Heat-bath dynamics of the paths of a 3-state Markov chain

A doubly infinite sequence of the letters a, b, c is a stationary Markov chain, whose transition matrix is [[2,1,3], [4,2,0], [3,3,0]]/6. At rate 1 each site is redrawn given all the others. Bound the generator's gap Δ in equilibrium.

All bounds are rounded outwards (lower ones down, upper ones up). The percentage width comes from the printed bounds, as does the percentage after “at least”, which is rounded down.

Minus the generator is H = Σhᵢ, with projectors hᵢ = 1 − (conditional average over site i). In each context, with a dot for that site, the odds of a:b:c are
4:4:9 in a·a
2:2:9 in a·b
1:1:0 in b·a b·b
1:2:0 in c·a c·b
Elsewhere its value is forced.
The moves connect all fillings of 2 or more sites, so only constants are invariant.

Path coupling gives Δ ≥ κ if a one-site difference between two copies always heals faster, by κ, than it spreads. The same update rule extends to forbidden configurations, so the copies may pass through those. The difference heals at rate 1, and spreads at the total variation by which it shifts a neighbour's law. When the site beyond is a, b, c, that is:
difference | left | right | worst total
a/b | 36/221, 0, 0 | 9/17, 9/13, 0 | 189/221
a/c | 13/17, 1/2, 2/3 | 9/17, 9/13, 0 | 322/221
b/c | 11/13, 1/2, 2/3 | 1/6, 1/6, 0 | 79/78
So κ = 1 − 322/221 = −101/221, which fails.

On 2 free sites (in parentheses) between fixed ones, the slowest blocks of H are
a(aa,ab,ac,ba,bb,ca,cb)b: [[2136,−204,−918,−312,0,−702,0], [−204,2244,−918,0,−204,0,−918], [−204,−204,408,0,0,0,0], [−312,0,0,1677,−663,−702,0], [0,−204,0,−663,1785,0,−918], [−312,0,0,−312,0,1508,−884], [0,−204,0,0,−204,−442,850]]/1326, characteristic polynomial x(x − 2)²(2873x⁴ − 11492x³ + 15558x² − 8132x + 1220), eigenvalues 0, 0.246, 0.871, 1.13, 1.75, …
c(aa,ab,ac,ba,bb)b: [[118,−12,−54,−52,0], [−12,118,−54,0,−52], [−12,−12,24,0,0], [−26,0,0,65,−39], [0,−26,0,−39,65]]/78, characteristic polynomial x(x − 1)(x − 2)(13x² − 26x + 7), eigenvalues 0, (13 − √78)/13, 1, (13 + √78)/13, 2

A short certificate, checked exactly, is M = 0.16{h₁,h₂} + 0.59{h₂,h₃} + 0.25{h₃,h₄} + 0.4{h₁,h₃} + 0.6{h₂,h₄} + {h₁,h₄} + ΣᵢΣ_P aᵢ(P) Pᵢ ≥ 0, where h = ΣP, with one projector P for each context:
context | a₁, a₂, a₃, a₄ | 1 − Σa
a·a | 0.04, 0.3, 0.43, 0.1 | 0.13
a·b | 0.1, 0.26, 0.38, 0.13 | 0.13
b·a | 0, 0.75, 0.15, −0.03 | 0.13
b·b | 0.25, 0.5, 0.12, 0 | 0.13
c·a | 0.03, 0.45, 0.2, 0.19 | 0.13
c·b | 0.12, 0.53, 0.2, 0.02 | 0.13
The anticommutators have total weight 1 at each distance up to 3, as in H², and farther terms commute and have products ≥ 0. So the translates of M add up to at most H² − 0.13H, and Δ ≥ 0.13.

The transfer matrix on a, b, c is [[2,1,3], [4,2,0], [3,3,0]]/6. From (x − 1)(12x² + 4x + 1) = 0 its top eigenvalue is 1, with left vector (8, 5, 4) and right (1, 1, 1). So P(aa) = 8/51, P(ab) = 4/51, P(ac) = 4/17, P(ba) = 10/51, P(bb) = 5/51, P(ca) = 2/17, P(cb) = 2/17.

Upper bounds. A test function Σₓe^(ikx)uₓ gives Δ ≤ f/S, its Dirichlet form over its variance, per site. Below, [w] is 1 where the string w occurs and 0 elsewhere. For u = [a] − [c] at k = π, f sums probability × rate × |change|² over one direction of each move that contributes: (c→a)a 2/17 × 4/17 × 4; (c→a)b 2/17 × 2/13 × 4; (c→b)a 2/17 × 4/17 × 1; (c→b)b 2/17 × 2/13 × 1; a(b→a)a 8/153 × 4/17 × 1; a(b→a)b 4/153 × 2/13 × 1; b(b→a) 5/51 × 1/2 × 1; c(b→a) 2/17 × 1/3 × 1. S is the Fourier sum of the covariances at all distances. The best few distinct bounds from each length of string, with k the best multiple of π/2 or π/3 for each u:
u | mean | covariance at distance 0, 1, … | k | S | f | Δ ≤
[a] | 8/17 | 72/289, −56/867, 2/2601 | π | 56/153 | 0.1503 | 0.411
[c] | 4/17 | 52/289, −16/289, 1/289 | π | 44/153 | 344/3757 | 0.319
[a] − [c] | 4/17 | 188/289, −218/867, 77/2601 | π | 20/17 | 0.333 | 0.284
[b] − [c] | 1/17 | 152/289, −20/867, −94/2601 | 2π/3 | 1016/1649 | 0.3335 | 0.542
[ac] | 4/17 | 52/289, −16/289, 1/289 | π | 44/153 | 344/3757 | 0.319
[cb] | 2/17 | 30/289, −4/289, −4/289 | 2π/3 | 14/97 | 50/663 | 0.523
[aca] | 2/17 | 30/289, −4/289, 9/578 | π | 26/153 | 82/867 | 123/221
[acb] | 2/17 | 30/289, −4/289, −4/289 | 2π/3 | 14/97 | 50/663 | 0.523
Optimizing u on 2, 3, 4, 5, 6 sites (4, 10, 24, 58, 140 parameters, 0.1 s) gives Δ ≤ 0.257, 0.2393, 0.23850, 0.23844, 0.23843 at k = 19π/24.

Lower bounds. Let εₘ be the least nonzero level of m consecutive terms with the worst fixed boundary. Terms more than 1 apart commute, so their products are ≥ 0, and ‖h‖ ≤ 1. Squaring the block and adding its translates, as Knabe did, then gives Δ ≥ (mεₘ − 1)/(m − 1). Gosset and Mozgunov's weights j(m + 1 − j) on the terms give (28/27)(ε₆ − 3/28) at m = 6. More flexibly, a semidefinite program makes Σᵢⱼhᵢhⱼ/(m − |i − j|) − γΣhᵢ/m + Y⊗1 − 1⊗Y ≥ 0 on the block, where Y acts on the excited states of m − 1 terms, within each class of strings that they connect. Over all translates Y cancels and only distant products are missing, so H² ≥ γH and Δ ≥ γ.
m | largest matrix | εₘ ≥ | that boundary | Knabe | Gosset–Mozgunov | unknowns in Y | γ | seconds
2 | 7 | 0.2461 | a…b | none | none | 10 | 0.0173 | 0.04
3 | 17 | 0.2352 | c…b | none | none | 87 | 0.214 | 0.07
4 | 41 | 0.2279 | c…b | none | 0.0332 | 577 | 0.2362 | 0.2
5 | 99 | 0.2290 | a…b | 0.0362 | 0.0942 | 3532 | 0.23798 | 9.7
6 | 239 | 0.2293 | a…b | 0.0751 | 0.126 | – | not run | 0.1

What mattered at m = 4. Each version of that inequality is limited by a worst block state (uncertified), whose products at distance 0, 1, … add up to about the best γ, in units of its energy. With Y = 0 it has 4, 18, 48, 30% of its energy on successive terms, whereas Y forces equal shares.
version | % of its energy in the leading contexts | products by distance | γ
Y = 0 | a·b: 58, a·a: 23, b·b: 6, b·a: 5, the rest: 8 | 1.000, −1.058, 0.054, 0.001 | none
no products beyond distance 1 | a·b: 49, a·a: 34, b·b: 6, b·a: 4, the rest: 7 | 1.0000, −0.9141 | 0.0859
full | a·b: 43, a·a: 39, b·b: 5, b·a: 5, the rest: 8 | 1.000, −0.830, 0.065, 0.002 | 0.2362

So 0.23798 ≤ Δ ≤ 0.23843, a width of 0.19% of the upper bound. The level ε₆ ≤ 0.2294, with <1, 1, 5, 23, 47, 24% of its energy on successive terms, lies at least 3.6% below Δ: the ends put it inside the bulk gap.